Cutting a C₂₂H₁₆ hydrocarbon with four hexagons into fragments: lower bounds in the Hubbard model

The molecule is C₂₂H₁₆, with the SMILES c1ccc(-c2ccc3ccccc3c2-c2ccccc2)cc1. Its 22 carbons, numbered in that order, have one π orbital each, and the 25 bonds are 1–2–…–20, 21–22, 1–22, 4–21, 5–14, 8–13 and 15–20. The Hamiltonian is H = −t Σ hᵢⱼ + U Σ nᵢ↑nᵢ↓, where hᵢⱼ = Σσ (c†ᵢσ cⱼσ + h.c.) hops along a bond. Here t = 1 and U = 4, so energies are in units of t.

We bound E₀, the lowest energy of this finite lattice model with 22 π electrons, using interacting pieces of at most six atoms.

Bounds are rounded outwards (lower ones down, upper ones up), unless marked “about”. Gaps and percentages come from the printed numbers.

From above, the best determinant found, which breaks spin symmetry with |n↑ − n↓| up to 0.77, gives −11.573 and a matrix-product state of bond dimension 300 gives E₀ ≤ −14.297, with a hopping energy of −24.6. For a lower bound, put xᵢ = nᵢ − 1 and qᵢ = xᵢ²/2. Since Σxᵢ = 0, the on-site terms equal 4Σqᵢ. If H is cut into pieces, E₀ is at least the sum of their lowest eigenvalues, each taken over all electron numbers N and spins S (Anderson's bound).

Start with the bonds. Each term is shared equally among those of the 25 pieces that contain it. Like pieces share a row.

piece | how many | N, S | energy ≥
−h₁₂ + 2(q₁ + q₂) | 12 | 2, 0 | −1.2361
−h₃₄ + 2q₃ + (4/3)q₄ | 8 | 2, 0 | −1.3334
−h₄₅ + (4/3)(q₄ + q₅) | 5 | 2, 0 | −1.4416

So E₀ ≥ −12×1.2361 − 8×1.3334 − 5×1.4416 = −32.7084. The pieces' ground states disagree: ⟨q₄⟩ is 0.154 in {3, 4} but 0.171 in {4, 5} (the symmetry-averaged trial state has 0.129). Moving a little of a term to the piece where it contributes the higher energy raises the sum.

The next table tunes the shares, then adds a free-electron piece that spans the whole graph (its minimum is −Σ|one-electron levels|), and then lets overlapping pieces trade terms Sᵢ·Sⱼ, xᵢxⱼ and longer hops that cancel in the sum. A linking piece is a bond that those rings miss, with its neighbours if that makes at most six.

pieces | how many | atoms in each | equal | tuned | free piece | trades | gap/hopping energy | seconds
bonds | 25 | 2 | −32.71 | −32.63 | −25.23 | −25.23 | 44% | 4.3
stars (an atom and its neighbours) | 22 | 3–4 | −19.75 | −17.37 | −17.37 | −17.22 | 12% | 7.4
connected triples | 34 | 3 | −21.41 | −19.50 | −19.07 | −19.05 | 19% | 13
hexagons with linking pieces | 6 | 6 | −17.11 | −16.09 | −16.08 | −15.89 | 6.5% | 23
connected sets of four | 54 | 4 | −21.29 | −16.77 | −16.77 | −16.20 | 7.7% | 60
bonds with all their neighbours | 25 | 4–6 | −19.36 | −16.45 | −16.45 | −15.85 | 6.3% | 74

For the bonds with all their neighbours, the three steps remove 57%, 0% and 12% of the equal shares' gap. Without the free piece, the tuned bonds do worse than simply dropping U, which gives about −30.48.

Here is a whole certificate on the hexagons with linking pieces, with the shares from the column “tuned” rounded. A piece's slack is its mean in the trial state less its bound.

piece | copies | N, S | energy ≥ | slack
−(h₁₂ + h₁,₂₂ + h₂₃ + h₂₁,₂₂) − 0.4(h₃₄ + h₄,₂₁) + 4(q₁ + q₂ + q₂₂) + 3.6(q₃ + q₂₁) | 1 | 6, 0 | −2.979 | 0.084
−0.6(h₃₄ + h₄,₂₁ + h₅₆) − h₄₅ − 0.4h₅,₁₄ + 0.4(q₃ + q₂₁) + 4(q₄ + q₅) + 0.8q₆ − 0.1q₁₄ | 1 | 6, 0 | −1.953 | 0.355
−0.4(h₅₆ + h₈,₁₃) − (h₆₇ + h₇₈) − 0.1h₁₃,₁₄ + 0.1q₅ + 3.2q₆ + 4q₇ + 2q₈ + 0.6q₁₃ − 0.1q₁₄ | 1 | 6, 0 | −2.023 | 0.313
−0.6h₅,₁₄ − 0.9h₁₃,₁₄ − h₁₄,₁₅ − 0.5(h₁₅,₁₆ + h₁₅,₂₀) − 0.1q₅ + 1.1q₁₃ + 4.2q₁₄ + 3.6q₁₅ + 0.2(q₁₆ + q₂₀) | 1 | 6, 0 | −2.325 | 0.475
−(h₈₉ + h₉,₁₀ + h₁₀,₁₁ + h₁₁,₁₂ + h₁₂,₁₃) − 0.6h₈,₁₃ + 2q₈ + 4(q₉ + q₁₀ + q₁₁ + q₁₂) + 2.3q₁₃ | 1 | 6, 0 | −3.731 | 0.483
−0.5(h₁₅,₁₆ + h₁₅,₂₀) − (h₁₆,₁₇ + h₁₇,₁₈ + h₁₈,₁₉ + h₁₉,₂₀) + 0.4q₁₅ + 3.8(q₁₆ + q₂₀) + 4(q₁₇ + q₁₈ + q₁₉) | 1 | 6, 0 | −3.089 | 0.092

So E₀ ≥ −2.979 − 1.953 − 2.023 − 2.325 − 3.731 − 3.089 = −16.100. The slacks add up to 1.802, which is this certificate's gap up to rounding, and 27% of that lies in the piece on {8, 9, 10, 11, 12, 13}. The best entry in the table of all the cuts gives −15.85 ≤ E₀ ≤ −14.297.